A two-dimensional donor in a magnetic field B = 1

With a fixed charge and no spin, H = ½(p + A)² − 1/r, with A = (−½y, ½x), in effective atomic units. Enclose E, the lowest level with L_z = m = 0, in the 2D continuum.

Bounds, including intermediate ones, are rounded outwards (lower ones down, upper ones up), and each ε up to which W ≥ 0 is proved is rounded down. Gaps and percentages come from the printed numbers.

In this sector H = H₀ − 1/r with H₀ = ½p² + 0.125r². Its transverse frequency is 0.5. Its spectrum in the sector starts at E₀ = 0.5.

Dropping the diamagnetic term leaves the Coulomb level n = 1/2, so E ≥ −2. Giving 0.49p² to the attraction puts its level n = 1/2 at −2/0.98. Then H₀ − 0.49p² starts at 0.5·√0.02 ≥ 0.070. Together, E ≥ −1.971. From above, the trial function e^(−λr) with n = 1/2 has ⟨H⟩ = 0.5λ² − 2λ + 0.1875/λ², and λ = 2 gives E ≤ −1.953.

To prove E ≥ ε, show that H − ε has no negative eigenvalue. For a share t of the kinetic energy, write H − ε = [t(p² + λ²)/2 − 1/r] + W. The bracket is diagonal in the Sturmians, which are Coulomb functions with the common exponent λ and ⟨1/r⟩ = 1. Its entries are tλn − 1, with n = radial nodes + |m| + ½, so only the first few are negative. If W ≥ 0, then W ≥ WP(PWP)⁻¹PW for any projector P (Aronszajn), and with P on a few Sturmians that leaves a finite matrix. For one function φ, with w = ⟨s, Wφ⟩ on each Sturmian s, the determinant changes sign, so that one negative eigenvalue is lifted, if ⟨φ, Wφ⟩ + Σw²/(tλn − 1) < 0. Sturmians left out of a table have w = 0.

Take t = 0.8796, λ = 2.2 and ε = −1.956. Then H₀ − 0.4398p² starts at 0.5·√0.1204 ≥ 0.17349. That is at least ε + tλ²/2 = 0.172632, so W ≥ 0. For the single Sturmian φ with n = 1/2,
  Wφ = [0.13244/r − 0.464 + 0.125r²]φ.
The table has each operator's element between s and φ at λ = 1. By scaling, w is their sum with the weights −0.464/2.2 ≈ −0.21091 and 0.125/2.2³ ≈ 0.011739, plus 0.13244 for s = φ.
s (n) | overlap | r² | w | tλn − 1 | w²/(tλn − 1)
1/2 | 1/2 | 3/4 | 0.03579 | −0.03244 | −0.03949
3/2 | −1/2 | −9/4 | 0.07904 | 1.90268 | 0.003283
5/2 | 0 | 9/4 | 0.02641 | 3.8378 | 1.8e-4
7/2 | 0 | −3/4 | −0.008804 | 5.77292 | 1.3e-5
The last column and ⟨φ, Wφ⟩ = 0.03579 add up to −2.2e-4 < 0. That lifts the bracket's only negative entry, so E ≥ −1.956.

Now P takes all Sturmians with n ≤ N. The upper bound is Rayleigh–Ritz's in the same shells, with its own λ, and both are checked in interval arithmetic.
N | functions | λ | t | lower | upper | gap/binding | seconds, given λ
1/2 | 1 | 2.1 | 0.9415 | −1.95520 | −1.9531 | 8.6e-4 | 0.01
3/2 | 2 | 2.1 | 0.9415 | −1.955180 | −1.955095 | 3.5e-5 | 0.01
5/2 | 3 | 2.2 | 0.8796 | −1.95516058 | −1.9551524 | 3.3e-6 | 0.01
9/2 | 5 | 2.7 | 0.62 | −1.95515975 | −1.95515958 | 6.9e-8 | 0.008
The binding energy obeys 2.45515958 ≤ E₀ − E ≤ 2.45515975, and relative gaps use its lower end. The earlier lower bounds fall short of the best upper one by 1.8% (free atom), 0.65% (shared kinetic energy) and 0.034% (one-function projection). For a host like GaAs (mass 0.067, permittivity 12.5) the energy unit is 11.7 meV, so this level lies about 28.7 meV below E₀ at 6.75 T.

Perturbation theory from −2 adds 3/64 at first order, and −0.002426 (|m| = 0) at second order. Its total, −1.955551, is below the best lower bound by 0.016% of the binding energy.

At N = 3/2 and λ = 2.1, a small t leaves more Sturmians with tλn < 1, and a large t makes W ≥ 0 fail sooner:
t | 1/(tλ) | W ≥ 0 is proved up to ε = | lower
0.09 | 5.29 | 0.278 | none found
0.2 | 2.38 | 0.006 | −2.035
0.5 | 0.952 | −0.749 | −1.9570
0.9415 | 0.506 | −1.9551 | −1.955180
0.97 | 0.491 | −2.0523 | −2.0523

The best Ritz function's moments (uncertified), with the first trial's in brackets, are ⟨1/r⟩ ≈ 4.08 (4.00) and ⟨r²⟩ ≈ 0.345 (0.375).

Other levels, bounded the same way:
sector | level | lower | upper | level − E ≥ | ≤
m = −1 | 1 | −0.2048 | −0.2047 | 1.7503 | 1.7505
m = −2 | 1 | 0.0056 | 0.0057 | 1.9607 | 1.9609
m = −3 | 1 | 0.0966 | 0.0967 | 2.0517 | 2.0519

The sector's lowest level of H + gr² is concave in g, and its slope is the mean ⟨r²⟩. So the chords between lower bounds at ±g and E ≤ −1.95515958 enclose that mean.
g | lower at g | lower at −g | mean ≥ | ≤
0.04 | −1.94151659 | −1.96911313 | 0.3410 | 0.3489
0.004 | −1.95378205 | −1.95654054 | 0.34438 | 0.34524
0.0004 | −1.95502184 | −1.95529768 | 0.34435 | 0.34525
The magnetic moment is −dE/dB = −0.25⟨r²⟩, so it lies between −0.08631 and −0.08609.